A bulk donor with Weyl spin–orbit coupling

In effective atomic units, H = ½p² + 0.4σ·p − 1/r, with Pauli matrices σ. Enclose E, the lowest level with total angular momentum J = 1/2, in the 3D continuum.

Bounds are rounded outwards (lower ones down, upper ones up), and each ε up to which W ≥ 0 is proved is rounded down. Gaps and percentages come from the printed numbers.

Without the attraction, H₀ has the lowest band ½p² − √((0.4p_x)² + (0.4p_y)² + (0.4p_z)²). Its minimum is at |p| = 0.4, where the energy is E₀ = −0.4²/2 = −0.08.

Absorbing the coupling into a matrix gauge field costs at most (0.16 + 0.16 + 0.16)/2, so the diamagnetic inequality gives E ≥ −0.5 − 0.24 = −0.74. Giving 0.355p² to the attraction puts its lowest level in this sector, n = 1, at −0.5/0.71. Then the band of H₀ − 0.355p² starts at −0.4²/0.58 = −8/29. Together, E ≥ −0.9801. From above, the trial function e^(−λr) with nℓ = 1s has ⟨H⟩ = 0.5λ² − λ, and λ = 1 gives E ≤ −0.5.

To prove E ≥ ε, show that H − ε has no negative eigenvalue. For a share t of the kinetic energy, write H − ε = [t(p² + λ²)/2 − 1/r] + W. The bracket is diagonal in the Sturmians, which are Coulomb functions with the common exponent λ and ⟨1/r⟩ = 1, here times i^ℓ. Its entries are tλn − 1, with n = radial nodes + ℓ + 1, so only the first few are negative. If W ≥ 0, then W ≥ WP(PWP)⁻¹PW for any projector P (Aronszajn), and with P on a few Sturmians that leaves a finite matrix. For one function φ, with w = ⟨s, Wφ⟩ on each Sturmian s, the determinant changes sign, so that one negative eigenvalue is lifted, if ⟨φ, Wφ⟩ + Σw²/(tλn − 1) < 0. Sturmians left out of a table have w = 0.

Take t = 0.666, λ = 1.2 and ε = −0.722. Then the band of H₀ − 0.333p² starts at −0.4²/0.668 = −40/167. That is at least ε + tλ²/2 = −0.24248, so W ≥ 0. For the single Sturmian φ with nℓ = 1s,
  Wφ = [0.4008/r + 0.002 + 0.4σ·p]φ.
The table has each operator's element between s and φ at λ = 1. By scaling, w is their sum with the weights 0.002/1.2 ≈ 0.0016667 and 0.4, plus 0.4008 for s = φ.
s (nℓ) | overlap | σ·p | w | tλn − 1 | w²/(tλn − 1)
1s | 1 | 0 | 0.4025 | −0.2008 | −0.8068
2s | −√2/2 | 0 | −0.001179 | 0.5984 | 2.3e-6
2p | 0 | −√6/2 | −0.4899 | 0.5984 | 0.4011
The last column and ⟨φ, Wφ⟩ = 0.4025 add up to −0.0032 < 0. That lifts the bracket's only negative entry, so E ≥ −0.722.

A mixture φ = Σ c·s does better, at t = 0.65, λ = 1.2 and ε = −0.699. Then the band of H₀ − 0.325p² starts at −0.4²/0.7 = −8/35. That covers ε + tλ²/2 = −0.231. With ⟨X⟩ for ⟨s, Xφ⟩ at λ = 1.2,
  w = ⟨s, Wφ⟩ = 0.42·n·c − 0.021⟨1⟩ + 0.4⟨σ·p⟩.
s (nℓ) | c | ⟨1⟩ | ⟨σ·p⟩ | w | tλn − 1 | w²/(tλn − 1)
1s | 20 | 16.67 | −8.573 | 4.621 | −0.22 | −97.06
2s | 0 | −10.76 | 0 | 0.2260 | 0.56 | 0.091
2p | 7 | 11.67 | −25.20 | −4.445 | 0.56 | 35.28
3s | −1 | −2.5000 | 4.9497 | 0.7724 | 1.34 | 0.45
3p | 0 | −5.833 | 0 | 0.1225 | 1.34 | 0.011
4s | 0 | 1.4434 | 0 | −0.03031 | 2.12 | 4.3e-4
4p | 0 | 0 | 2.236 | 0.8944 | 2.12 | 0.38
Here Σ cw = 60.53 and the last column sums to −60.85. Their total is negative, so E ≥ −0.699.

Now P takes all Sturmians with n ≤ N. The upper bound is Rayleigh–Ritz's in the same shells, with its own λ, and both are checked in interval arithmetic.
N | functions | λ | t | lower | upper | gap/binding | seconds, given λ
1 | 1 | 1.2 | 0.666 | −0.721 | −0.50 | 0.36 | 0.009
2 | 3 | 1.2 | 0.65 | −0.6987 | −0.6928 | 0.0096 | 0.007
3 | 5 | 1.2 | 0.65 | −0.697251 | −0.69681 | 7.1e-4 | 0.007
5 | 9 | 1.2 | 0.65 | −0.69718169 | −0.69718088 | 1.3e-6 | 0.007
7 | 13 | 1.2 | 0.65 | −0.6971815651 | −0.6971815638 | 2.1e-9 | 0.008
The binding energy obeys 0.6171815638 ≤ E₀ − E ≤ 0.6171815651, and relative gaps use its lower end. The earlier lower bounds fall short of the best upper one by 6.9% (diamagnetic inequality), 46% (shared kinetic energy), 4.0% (one-function projection) and 0.29% (mixture).

Perturbation theory from −1/2 adds −0.24 (ℓ = 1) at second order. Its total, −0.7400, is below the best lower bound by 6.9% of the binding energy.

At N = 3 and λ = 1.2, a small t leaves more Sturmians with tλn < 1, and a large t makes W ≥ 0 fail sooner:
t | 1/(tλ) | W ≥ 0 is proved up to ε = | lower
0.07 | 11.9 | −0.1365 | none found
0.2 | 4.17 | −0.2440 | none found
0.4 | 2.08 | −0.4214 | −0.69806
0.65 | 1.28 | −0.6966 | −0.697251
0.82 | 1.02 | −1.0349 | −1.035

The best Ritz function's moments (uncertified), with the first trial's in brackets, are ⟨1/r⟩ ≈ 1.05 (1.00), ⟨r⟩ ≈ 1.40 (1.50) and ⟨σ·p⟩ ≈ −0.859 (0). The weights of ℓ = 0 and 1 are 0.7866 and 0.2134.

Other levels, bounded the same way:
sector | level | lower | upper | level − E ≥ | ≤
J = 3/2 | 1 | −0.31823 | −0.31820 | 0.37895 | 0.37899
J = 5/2 | 1 | −0.22762 | −0.22761 | 0.46956 | 0.46958

The sector's lowest level of H + gσ·p is concave in g, and its slope is the mean ⟨σ·p⟩. So the chords between lower bounds at ±g and E ≤ −0.6971815638 enclose that mean.
g | lower at g | lower at −g | mean ≥ | ≤
0.1 | −0.7894088186 | −0.6184271506 | −0.93 | −0.78
0.01 | −0.7058331671 | −0.6886636830 | −0.866 | −0.851
0.001 | −0.6980407430 | −0.6963237243 | −0.8592 | −0.8578